Bazley against Temple for masses 1/2, 1 and 20 and charges −2, −1 and 10

In the 3D continuum (ħ = 1), three particles with masses 1/2, 1 and 20 and charges −2, −1 and 10 have
H = p₁² + p₂²/2 + p₃²/40 + 2/r₁₂ − 20/r₁₃ − 10/r₂₃.
E is the bottom of the spectrum at zero total momentum.

Final and intermediate bounds are rounded outwards (lower ones down, upper ones up), with the masses around a fixed centre rounded up. Gaps come from the printed bounds.

1. Bazley's projection. Dropping p₃²/40 leaves the masses 1/2 and 1 around a fixed centre. Without 2/r₁₂ the ground state is exp(−10r₁₃ − 10r₂₃), at −100 − 50 = −150, and the next level is 75/2 higher. That alone gives E ≥ −150. The bare ground state has ⟨r₁₂⟩ = 35/(16·10) = 7/32, so by Cauchy–Schwarz 2/r₁₂ is at least 2/(7/32) times its projector. That lifts this one state and leaves the next level where it is.
E ≥ −150 + min(2/(7/32), 75/2) = −986/7 ≥ −140.86. It also shows that H's second level is at least −112.5.

2. Unscreened exponents. For ψ = exp(−9.76r₁₃ − 9.52r₂₃),
Hψ/ψ = −145.22 + 0.008/r₁₃ − 0.004/r₂₃ + 2/r₁₂ − 4.64576·cos θ, with θ the angle at 3.
1/r₁₃ has mean and standard deviation 9.76, and 1/r₂₃ has 9.52; cos θ has mean 0 and variance 1/3. These are independent. Particle 2's cloud has the potential 1/r − (9.52 + 1/r)e^(−19.04r), and ⟨1/r₁₂²⟩ = ∫k dk/((1 + k²/381.0304)(1 + k²/362.5216))².
⟨1/r₁₂⟩ = 9.76·9.52·(9.76² + 3·9.76·9.52 + 9.52²)/19.28³ ≈ 6.02388
⟨1/r₁₂²⟩ = 2·92.9152²·185.888/4.6272² − 8·92.9152⁴·ln(9.76/9.52)/4.6272³ ≈ 61.9319, so Var(1/r₁₂) ≈ 25.645
⟨1/(r₁₂r₁₃)⟩ = 9.76²·9.52·28.8/19.28² ≈ 70.2611, so their covariance is about 11.468
⟨1/(r₁₂r₂₃)⟩ = 9.52²·9.76·29.04/19.28² ≈ 69.1045, so their covariance is about 11.757
⟨cos θ/r₁₂⟩ = 92.9152²/19.28³ ≈ 1.2046
H's mean is −145.22 + 0.008·9.76 − 0.004·9.52 + 2·6.02388, between −133.14 and −133.13, so E ≤ −133.13. Its variance, about (0.008·9.76)² + (0.004·9.52)² + 4.64576²/3 + 4·25.645 + 0.032·11.468 − 0.016·11.757 − 18.58304·1.2046, is at most 87.58.
Temple's inequality, mean − variance/(second level − mean), gives E ≥ −133.14 − 87.58/(133.13 − 112.5) ≥ −137.39.

3. Screened exponents. For ψ = exp(−9.5r₁₃ − 9r₂₃),
Hψ/ψ = −135.03125 − 0.525/r₁₃ − 0.55/r₂₃ + 2/r₁₂ − 4.275·cos θ.
1/r₁₃ has mean and standard deviation 9.5, and 1/r₂₃ has 9.
⟨1/r₁₂⟩ = 9.5·9·(9.5² + 3·9.5·9 + 9²)/18.5³ ≈ 5.77618
⟨1/r₁₂²⟩ = 2·85.5²·171.25/9.25² − 8·85.5⁴·ln(9.5/9)/9.25³ ≈ 56.9500, so Var(1/r₁₂) ≈ 23.586
⟨1/(r₁₂r₁₃)⟩ = 9.5²·9·27.5/18.5² ≈ 65.2648, so their covariance is about 10.391
⟨1/(r₁₂r₂₃)⟩ = 9²·9.5·28/18.5² ≈ 62.9540, so their covariance is about 10.968
⟨cos θ/r₁₂⟩ = 85.5²/18.5³ ≈ 1.1546
H's mean is −135.03125 − 0.525·9.5 − 0.55·9 + 2·5.77618, between −133.42 and −133.41, so E ≤ −133.41. Its variance, about (0.525·9.5)² + (0.55·9)² + 4.275²/3 + 4·23.586 − 2.1·10.391 − 2.2·10.968 − 17.1·1.1546, is at most 84.12.
Temple's inequality gives E ≥ −133.42 − 84.12/(133.41 − 112.5) ≥ −137.45.

4. Retuned exponents, aimed at Temple's bound. For ψ = exp(−9.64r₁₃ − 9.3r₂₃),
Hψ/ψ = −140.66009 − 0.238/r₁₃ − 0.235/r₂₃ + 2/r₁₂ − 4.4826·cos θ.
1/r₁₃ has mean and standard deviation 9.64, and 1/r₂₃ has 9.3.
⟨1/r₁₂⟩ = 9.64·9.3·(9.64² + 3·9.64·9.3 + 9.3²)/18.94³ ≈ 5.91646
⟨1/r₁₂²⟩ = 2·89.652²·179.4196/6.4396² − 8·89.652⁴·ln(9.64/9.3)/6.4396³ ≈ 59.7449, so Var(1/r₁₂) ≈ 24.740
⟨1/(r₁₂r₁₃)⟩ = 9.64²·9.3·28.24/18.94² ≈ 68.0365, so their covariance is about 11.002
⟨1/(r₁₂r₂₃)⟩ = 9.3²·9.64·28.58/18.94² ≈ 66.4271, so their covariance is about 11.404
⟨cos θ/r₁₂⟩ = 89.652²/18.94³ ≈ 1.1830
H's mean is −140.66009 − 0.238·9.64 − 0.235·9.3 + 2·5.91646, between −133.31 and −133.30, so E ≤ −133.30. Its variance, about (0.238·9.64)² + (0.235·9.3)² + 4.4826²/3 + 4·24.740 − 0.952·11.002 − 0.94·11.404 − 17.9304·1.1830, is at most 73.30.
Temple's inequality gives E ≥ −133.31 − 73.30/(133.30 − 112.5) ≥ −136.84.

Result: −136.84 ≤ E ≤ −133.41. Relative to the trial state's total binding, 133.41, the gaps are 12.4% (no repulsion), 5.6% (Bazley), 3.0% (Temple, unscreened exponents), 3.0% (Temple, screened exponents) and 2.6% (Temple, retuned exponents). A large basis gives −133.53 (uncertified), 3.31 above the lower bound and 0.12 below the upper. By Eckart's inequality, the ground state's weight in exp(−9.5r₁₃ − 9r₂₃) is at least (133.41 − 112.5)/(136.84 − 112.5) ≥ 0.85.

Second case. Three particles with masses 1/2, 1 and 20 and charges −3/2, −1 and 10 have
H = p₁² + p₂²/2 + p₃²/40 + 3/(2r₁₂) − 15/r₁₃ − 10/r₂₃.

1. Bazley's projection. Since p₃² = (p₁ + p₂)² = −p₁²/2 + p₂²/3 + (2/3)((3/2)p₁ + p₂)², the kinetic energy is at least that of masses 0.507 and 0.984 around a fixed centre. Without 3/(2r₁₂) the ground state is exp(−7.605r₁₃ − 9.84r₂₃), at −57.0375 − 49.2 = −106.2375, and the next level is 36.9 higher. That alone gives E ≥ −106.238. The bare ground state has ⟨r₁₂⟩ = 3/15.21 + 3/19.68 − (3·7.605² + 7·7.605·9.84 + 3·9.84²)/(2·17.445³) ≤ 0.2567, so by Cauchy–Schwarz 3/(2r₁₂) is at least (3/2)/0.2567 times its projector.
E ≥ −106.2375 + min((3/2)/0.2567, 36.9) ≥ −100.395. It also shows that H's second level is at least −69.338.

2. Unscreened exponents. For ψ = exp(−7.32r₁₃ − 9.52r₂₃),
Hψ/ψ = −102.50292 + 0.006/r₁₃ − 0.004/r₂₃ + 3/(2r₁₂) − 3.48432·cos θ, with θ the angle at 3.
1/r₁₃ has mean and standard deviation 7.32, and 1/r₂₃ has 9.52; cos θ has mean 0 and variance 1/3. These are independent. Particle 2's cloud has the potential 1/r − (9.52 + 1/r)e^(−19.04r), and ⟨1/r₁₂²⟩ = ∫k dk/((1 + k²/214.3296)(1 + k²/362.5216))².
⟨1/r₁₂⟩ = 7.32·9.52·(7.32² + 3·7.32·9.52 + 9.52²)/16.84³ ≈ 5.155027
⟨1/r₁₂²⟩ = 2·69.6864²·144.2128/37.048² − 8·69.6864⁴·ln(9.52/7.32)/37.048³ ≈ 45.50845, so Var(1/r₁₂) ≈ 18.934
⟨1/(r₁₂r₁₃)⟩ = 7.32²·9.52·26.36/16.84² ≈ 47.41550, so their covariance is about 9.6807
⟨1/(r₁₂r₂₃)⟩ = 9.52²·7.32·24.16/16.84² ≈ 56.51942, so their covariance is about 7.4436
⟨cos θ/r₁₂⟩ = 69.6864²/16.84³ ≈ 1.0169
H's mean is −102.50292 + 0.006·7.32 − 0.004·9.52 + (3/2)·5.155027, between −94.765 and −94.764, so E ≤ −94.764. Its variance, about (0.006·7.32)² + (0.004·9.52)² + 3.48432²/3 + (9/4)·18.934 + 0.018·9.6807 − 0.012·7.4436 − 10.45296·1.0169, is at most 36.11.
Temple's inequality, mean − variance/(second level − mean), gives E ≥ −94.765 − 36.11/(94.764 − 69.338) ≥ −96.186.

3. Screened exponents. For ψ = exp(−7r₁₃ − 9.2r₂₃),
Hψ/ψ = −94.661 − 0.65/r₁₃ − 0.34/r₂₃ + 3/(2r₁₂) − 3.22·cos θ.
1/r₁₃ has mean and standard deviation 7, and 1/r₂₃ has 9.2.
⟨1/r₁₂⟩ = 7·9.2·(7² + 3·7·9.2 + 9.2²)/16.2³ ≈ 4.950807
⟨1/r₁₂²⟩ = 2·64.4²·133.64/35.64² − 8·64.4⁴·ln(9.2/7)/35.64³ ≈ 41.98569, so Var(1/r₁₂) ≈ 17.475
⟨1/(r₁₂r₁₃)⟩ = 7²·9.2·25.4/16.2² ≈ 43.63024, so their covariance is about 8.9746
⟨1/(r₁₂r₂₃)⟩ = 9.2²·7·23.2/16.2² ≈ 52.37592, so their covariance is about 6.8285
⟨cos θ/r₁₂⟩ = 64.4²/16.2³ ≈ 0.97550
H's mean is −94.661 − 0.65·7 − 0.34·9.2 + (3/2)·4.950807, between −94.913 and −94.912, so E ≤ −94.912. Its variance, about (0.65·7)² + (0.34·9.2)² + 3.22²/3 + (9/4)·17.475 − 1.95·8.9746 − 1.02·6.8285 − 9.66·0.97550, is at most 39.38.
Temple's inequality gives E ≥ −94.913 − 39.38/(94.912 − 69.338) ≥ −96.453.

4. Retuned exponents, aimed at Temple's bound. For ψ = exp(−7.2r₁₃ − 9.4r₂₃),
Hψ/ψ = −99.525 − 0.24/r₁₃ − 0.13/r₂₃ + 3/(2r₁₂) − 3.384·cos θ.
1/r₁₃ has mean and standard deviation 7.2, and 1/r₂₃ has 9.4.
⟨1/r₁₂⟩ = 7.2·9.4·(7.2² + 3·7.2·9.4 + 9.4²)/16.6³ ≈ 5.07848
⟨1/r₁₂²⟩ = 2·67.68²·140.2/36.52² − 8·67.68⁴·ln(9.4/7.2)/36.52³ ≈ 44.1714, so Var(1/r₁₂) ≈ 18.380
⟨1/(r₁₂r₁₃)⟩ = 7.2²·9.4·26/16.6² ≈ 45.9780, so their covariance is about 9.4129
⟨1/(r₁₂r₂₃)⟩ = 9.4²·7.2·23.8/16.6² ≈ 54.9476, so their covariance is about 7.2099
⟨cos θ/r₁₂⟩ = 67.68²/16.6³ ≈ 1.0014
H's mean is −99.525 − 0.24·7.2 − 0.13·9.4 + (3/2)·5.07848, between −94.858 and −94.857, so E ≤ −94.857. Its variance, about (0.24·7.2)² + (0.13·9.4)² + 3.384²/3 + (9/4)·18.380 − 0.72·9.4129 − 0.39·7.2099 − 10.152·1.0014, is at most 29.90.
Temple's inequality gives E ≥ −94.858 − 29.90/(94.857 − 69.338) ≥ −96.030.

Result: −96.030 ≤ E ≤ −94.912. Relative to the trial state's total binding, 94.912, the gaps are 11.9% (no repulsion), 5.8% (Bazley), 1.3% (Temple, unscreened exponents), 1.6% (Temple, screened exponents) and 1.2% (Temple, retuned exponents). A large basis gives −94.969 (uncertified). By Eckart's inequality, the ground state's weight in exp(−7r₁₃ − 9.2r₂₃) is at least (94.912 − 69.338)/(96.030 − 69.338) ≥ 0.958.